The order of the low levels of LiHe₂H⁶⁺ (line, R = 2 bohr)

Two electrons move in the continuum around fixed nuclei: Li, He(1), He(2) and H lie on a line in that order, with spacing R, where R = 2. In atomic units Ĥ = h₁ + h₂ + 1/r₁₂, with h = −∇²/2 − 3/r_Li − 2/r_He(1) − 2/r_He(2) − 1/r_H. Energies omit the nuclear repulsion, 2/2 + 4/2 + 6/2 + 2/4 + 6/4 + 3/6 = 8.5. The point group is C∞v, of whose rotations about the z axis only multiples of 45° are used to sort the states. Levels are numbered 1¹Σ⁺, 2¹Σ⁺, … in each sector. How much of their order can be proved?

Bounds are rounded outwards (lower ones down, upper ones up). Gaps come from the printed numbers.

The states of h below −1.88 are counted by the eigenvalues above 1 of its Birman–Schwinger kernel. Expanding that in 1540 Sturmians, with a bound on the rest, shows that eigenvalue number 16 is at most 0.978, so there are only 15: 7×σ + 3×π + δ. Gaussian orbitals |i⟩ approximate those, and 5×σ + 3×π more allow for correlation. Bounds on their residuals prove h ≥ Σ eᵢ|i⟩⟨i| − 1.88(1 − P), where P projects on all 26. These are the main ones used below, with their radius about the centre of charge, their mean inverse distance from each kind of centre (which shows where they sit) and their e:

orbital | √⟨r²⟩ | ⟨1/r_Li⟩ | ⟨1/r_He(1)⟩ | ⟨1/r_He(2)⟩ | ⟨1/r_H⟩ | e
1σ | 2.28 | 2.97 | 0.52 | 0.25 | 0.17 | −6.187
2σ | 0.992 | 0.52 | 1.90 | 0.62 | 0.27 | −4.761
3σ | 1.84 | 0.30 | 0.68 | 1.89 | 0.47 | −4.192
1π | 2.02 | 0.61 | 0.66 | 0.37 | 0.22 | −2.881
4σ | 2.0 | 0.77 | 0.79 | 0.50 | 0.30 | −2.838
5σ | 2.8 | 0.43 | 0.61 | 0.47 | 0.54 | −2.499

Without repulsion a configuration has its bare energy, the sum of its e. A state with an electron outside P is only known to lie above −6.187 − 1.88 = −8.067, a ceiling on every bound from these orbitals. Bazley's projection restores part of the repulsion: by Cauchy–Schwarz, 1/r₁₂ is at least the operator that is (Q r₁₂ Q)⁻¹ on a set Q of configurations and 0 elsewhere, so that replacement lowers every level. Here Q holds all 676 products, and the true Ĥ in the same space gives upper bounds (27 s). Each gap is relative to the level's distance below the one-electron ion at −6.183.

level | leading configuration (uncertified) | its bare energy | lower | upper | gap
1¹Σ⁺ | (1σ)² 77% | −6.187 − 6.187 = −12.374 | −10.870 | −10.732 | 3.0%
1³Σ⁺ | 1σ 2σ 95% | −6.187 − 4.761 = −10.948 | −10.487 | −10.475 | 0.28%
2¹Σ⁺ | 1σ 2σ 68% | −6.187 − 4.761 = −10.948 | −10.432 | −10.383 | 1.2%
2³Σ⁺ | 1σ 3σ 95% | −6.187 − 4.192 = −10.379 | −10.074 | −10.064 | 0.26%
3¹Σ⁺ | 1σ 3σ 86% | −6.187 − 4.192 = −10.379 | −10.055 | −10.033 | 0.57%
4¹Σ⁺ | (2σ)² 64% | −4.761 − 4.761 = −9.522 | −8.658 | −8.619 | 1.6%
1³Π | 1σ 1π 81% | −6.187 − 2.881 = −9.068 | −8.589 | −8.577 | 0.50%
1¹Π | 1σ 1π 77% | −6.187 − 2.881 = −9.068 | −8.580 | −8.566 | 0.59%
3³Σ⁺ | 1σ 4σ 56% | −6.187 − 2.838 = −9.025 | −8.556 | −8.540 | 0.68%
5¹Σ⁺ | 1σ 4σ 38% | −6.187 − 2.838 = −9.025 | −8.535 | −8.513 | 0.94%
4³Σ⁺ | 2σ 3σ 99% | −4.761 − 4.192 = −8.953 | −8.475 | −8.460 | 0.66%
5³Σ⁺ | 1σ 5σ 44% | −6.187 − 2.499 = −8.686 | −8.301 | −8.268 | 1.6%

The same calculation puts every other level at −8.245 or above, so exactly 5·1 + 1·2 + 5·3 + 1·6 = 28 states lie lower, counting each level's spin and spatial degeneracy. The proved order is 1¹Σ⁺ < 1³Σ⁺ < 2¹Σ⁺ < 2³Σ⁺ < 3¹Σ⁺ < 4¹Σ⁺ < {1³Π, 1¹Π} < 3³Σ⁺ < 5¹Σ⁺ < 4³Σ⁺ < 5³Σ⁺, with overlapping enclosures in braces.

Separate Temple–Lehmann bounds with correlated Gaussians narrow 1¹Σ⁺ to [−10.742331, −10.742249], 1³Σ⁺ to [−10.475958, −10.475583], 2¹Σ⁺ to [−10.38835, −10.38821], 3¹Σ⁺ to [−10.03572, −10.03548] and 1³Π to [−8.58156, −8.57962].

Where one configuration makes up at least half of both a triplet and a singlet of the same symmetry, the best of these enclosures test Hund's rule. The means are those of the pure configuration in each spin:

configuration | levels | ⟨r₁₂⟩ | ⟨1/r₁₂⟩ | singlet − triplet | lower level
1σ 2σ | 1³Σ⁺, 2¹Σ⁺ | 2.27, 2.23 | 0.489, 0.537 | [0.087233, 0.087748] | triplet
1σ 3σ | 2³Σ⁺, 3¹Σ⁺ | 3.76, 3.76 | 0.295, 0.306 | [0.02828, 0.03852] | triplet
1σ 1π | 1³Π, 1¹Π | 2.12, 2.06 | 0.575, 0.636 | [−0.00038, 0.01556] | undecided